Testing second-order perturbation theory for a cosine potential between two walls

(a) A particle on 0 < θ < π, with ψ = 0 at both ends, has H = −d²/dθ² + V with V = 3 cos 2θ (ħ²/2m = 1). E₀ is its lowest energy. Let C be the energy through second order in P = V. First order is too high and the second-order term is negative, which suggests E₀ ≥ C. Prove or refute this.
(b) As in (a), with V = 6 cos 2θ.

Bounds are rounded outwards (lower ones down, upper ones up). Gaps and percentages come from the rounded numbers as printed.

(a) Writing ψ = f(θ) sin θ turns H into −∇² + V on f, where ∇²f = f″ + 2f′ cot θ, with weight sin²θ, and V gains the constant 1. With c = cos θ ∈ [−1, 1] and the constant 1 included, V = 6c² − 2.

Without P = 6c² − 3 the state is φ = 1, at energy 1. Averaging over the normalized measure, ⟨cⁿ⁺²⟩/⟨cⁿ⟩ = (n + 1)/(n + 4) and odd moments vanish, so ⟨c²⟩ = 1/4 and ⟨c⁴⟩ = 1/8. Then the first order is ⟨6c² − 3⟩ = 3/2 − 3 = −3/2. The correction gφ solves −∇²g = 3/2 − 6c², and matching powers gives g = −3c²/4. The second order is
  ⟨g(P + 3/2)⟩ = ⟨−9c⁴/2 + 9c²/8⟩ = −9/16 + 9/32 = −9/32
so C = 1 − 3/2 − 9/32 = −25/32 = −0.78125.

For real W(θ), integrating ‖f′ + Wf‖² by parts gives H = A†A + U, with A = d/dθ + W and U = V + div W − W², where div W = W′ + 2W cot θ. As A†A ≥ 0, E₀ ≥ inf U, and a number lies under U if the difference can be written with no negative term. With W = (bc³ + ac) sin θ, U = b²c⁸ + (2ab − b²)c⁶ + (a² − 2ab + 6b)c⁴ + (−a² + 4a − 3b + 6)c² − a − 2, and inf U is largest near a = −1.26 and b = −0.240. For W = (−c³/4 − 5c/4) sin θ,
  div W = −3c⁴/2 − 17c²/4 + 5/4 and W² = −c⁸/16 − 9c⁶/16 − 15c⁴/16 + 25c²/16
  U = c⁸/16 + 9c⁶/16 − 9c⁴/16 + 3c²/16 − 3/4
  U + 3/4 = c⁸/16 + 9c⁶/16 − 9c⁴/16 + 3c²/16 = (27/64)c²(c² − 2/3)² + c⁸/16 + 9c⁶/64 ≥ 0
so E₀ ≥ −3/4 = −0.75. That exceeds C, so the claim is true here.

Upper bound. The mean energy of any trial state is at least E₀. Take f = 1 − 8c²/15, so that f′ = (16c/15) sin θ. Averaging over the normalized measure, ⟨cⁿ⁺²⟩/⟨cⁿ⟩ = (n + 1)/(n + 4) and odd moments vanish, so ⟨c²⟩ = 1/4, ⟨c⁴⟩ = 1/8 and ⟨c⁶⟩ = 5/64. Then
  norm = ⟨64c⁴/225 − 16c²/15 + 1⟩ = 8/225 − 4/15 + 1 = 173/225
  kinetic = ⟨−256c⁴/225 + 256c²/225⟩ = −32/225 + 64/225 = 32/225
  potential = ⟨128c⁶/75 − 1568c⁴/225 + 122c²/15 − 2⟩ = 2/15 − 196/225 + 61/30 − 2 = −317/450
and E₀ ≤ (32/225 − 317/450)/(173/225) = −253/346 < −0.73121.

A more flexible state does better. Take f = 1 − 19c²/30 + 2c⁴/15, so that f′ = (19c/15 − 8c³/15) sin θ. With ⟨c⁸⟩ = 7/128 and ⟨c¹⁰⟩ = 21/512 as well,
  norm = ⟨4c⁸/225 − 38c⁶/225 + 601c⁴/900 − 19c²/15 + 1⟩ = 7/7200 − 19/1440 + 601/7200 − 19/60 + 1 = 1811/2400
  kinetic = ⟨−64c⁸/225 + 368c⁶/225 − 133c⁴/45 + 361c²/225⟩ = −7/450 + 23/180 − 133/360 + 361/900 = 259/1800
  potential = ⟨8c¹⁰/75 − 236c⁸/225 + 391c⁶/90 − 4021c⁴/450 + 128c²/15 − 2⟩ = 7/1600 − 413/7200 + 391/1152 − 4021/3600 + 32/15 − 2 = −2231/3200
and E₀ ≤ (259/1800 − 2231/3200)/(1811/2400) < −0.73325.

So −0.75000 ≤ E₀ ≤ −0.73325, a gap of 0.74% of the zero-point energy (2.27). Numerically (uncertified) E₀ ≈ −0.733265. On the same scale the lower bound misses it by 0.74%, and the upper bounds −0.73121 and −0.73325 by 0.091% and 0.00066%. C = −0.78125 lies below the numerical E₀ by 2.1% of that scale.

(b) With c = cos θ ∈ [−1, 1] and the constant 1 included, V = 12c² − 5.

Without P = 12c² − 6 the state is φ = 1, at energy 1. Averaging over the normalized measure, ⟨cⁿ⁺²⟩/⟨cⁿ⟩ = (n + 1)/(n + 4) and odd moments vanish, so ⟨c²⟩ = 1/4 and ⟨c⁴⟩ = 1/8. Then the first order is ⟨12c² − 6⟩ = 3 − 6 = −3. The correction gφ solves −∇²g = 3 − 12c², and matching powers gives g = −3c²/2. The second order is
  ⟨g(P + 3)⟩ = ⟨−18c⁴ + 9c²/2⟩ = −9/4 + 9/8 = −9/8
so C = 1 − 3 − 9/8 = −25/8 = −3.125.

With W = ac sin θ, U = a²c⁴ + (−a² + 4a + 12)c² − a − 5, and inf U is largest near a = −2.15. For W = −2c sin θ,
  div W = 2 − 8c² and W² = 4c² − 4c⁴
  U = 4c⁴ − 3
  U + 3 = 4c⁴ ≥ 0
so E₀ ≥ −3. That exceeds C, so the claim is true here.

Upper bound. Take f = 1 − 3c²/4, so that f′ = (3c/2) sin θ. Averaging over the normalized measure, ⟨cⁿ⁺²⟩/⟨cⁿ⟩ = (n + 1)/(n + 4) and odd moments vanish, so ⟨c²⟩ = 1/4, ⟨c⁴⟩ = 1/8 and ⟨c⁶⟩ = 5/64. Then
  norm = ⟨9c⁴/16 − 3c²/2 + 1⟩ = 9/128 − 3/8 + 1 = 89/128
  kinetic = ⟨−9c⁴/4 + 9c²/4⟩ = −9/32 + 9/16 = 9/32
  potential = ⟨27c⁶/4 − 333c⁴/16 + 39c²/2 − 5⟩ = 135/256 − 333/128 + 39/8 − 5 = −563/256
and E₀ ≤ (9/32 − 563/256)/(89/128) = −491/178 < −2.7584.

A more flexible state does better. Take f = 1 − 11c²/10 + 2c⁴/5, so that f′ = (11c/5 − 8c³/5) sin θ. With ⟨c⁸⟩ = 7/128 and ⟨c¹⁰⟩ = 21/512 as well,
  norm = ⟨4c⁸/25 − 22c⁶/25 + 201c⁴/100 − 11c²/5 + 1⟩ = 7/800 − 11/160 + 201/800 − 11/20 + 1 = 513/800
  kinetic = ⟨−64c⁸/25 + 48c⁶/5 − 297c⁴/25 + 121c²/25⟩ = −7/50 + 3/4 − 297/200 + 121/100 = 67/200
  potential = ⟨48c¹⁰/25 − 284c⁸/25 + 713c⁶/25 − 729c⁴/20 + 23c² − 5⟩ = 63/800 − 497/800 + 713/320 − 729/160 + 23/4 − 5 = −3393/1600
and E₀ ≤ (67/200 − 3393/1600)/(513/800) = −2857/1026 < −2.7846.

So −3.0000 ≤ E₀ ≤ −2.7846, a gap of 6.7% of the zero-point energy (3.21). Numerically (uncertified) E₀ ≈ −2.78538. On the same scale the lower bound misses it by 6.7%, and the upper bounds −2.7584 and −2.7846 by 0.84% and 0.024%. C = −3.125 lies below the numerical E₀ by 11% of that scale.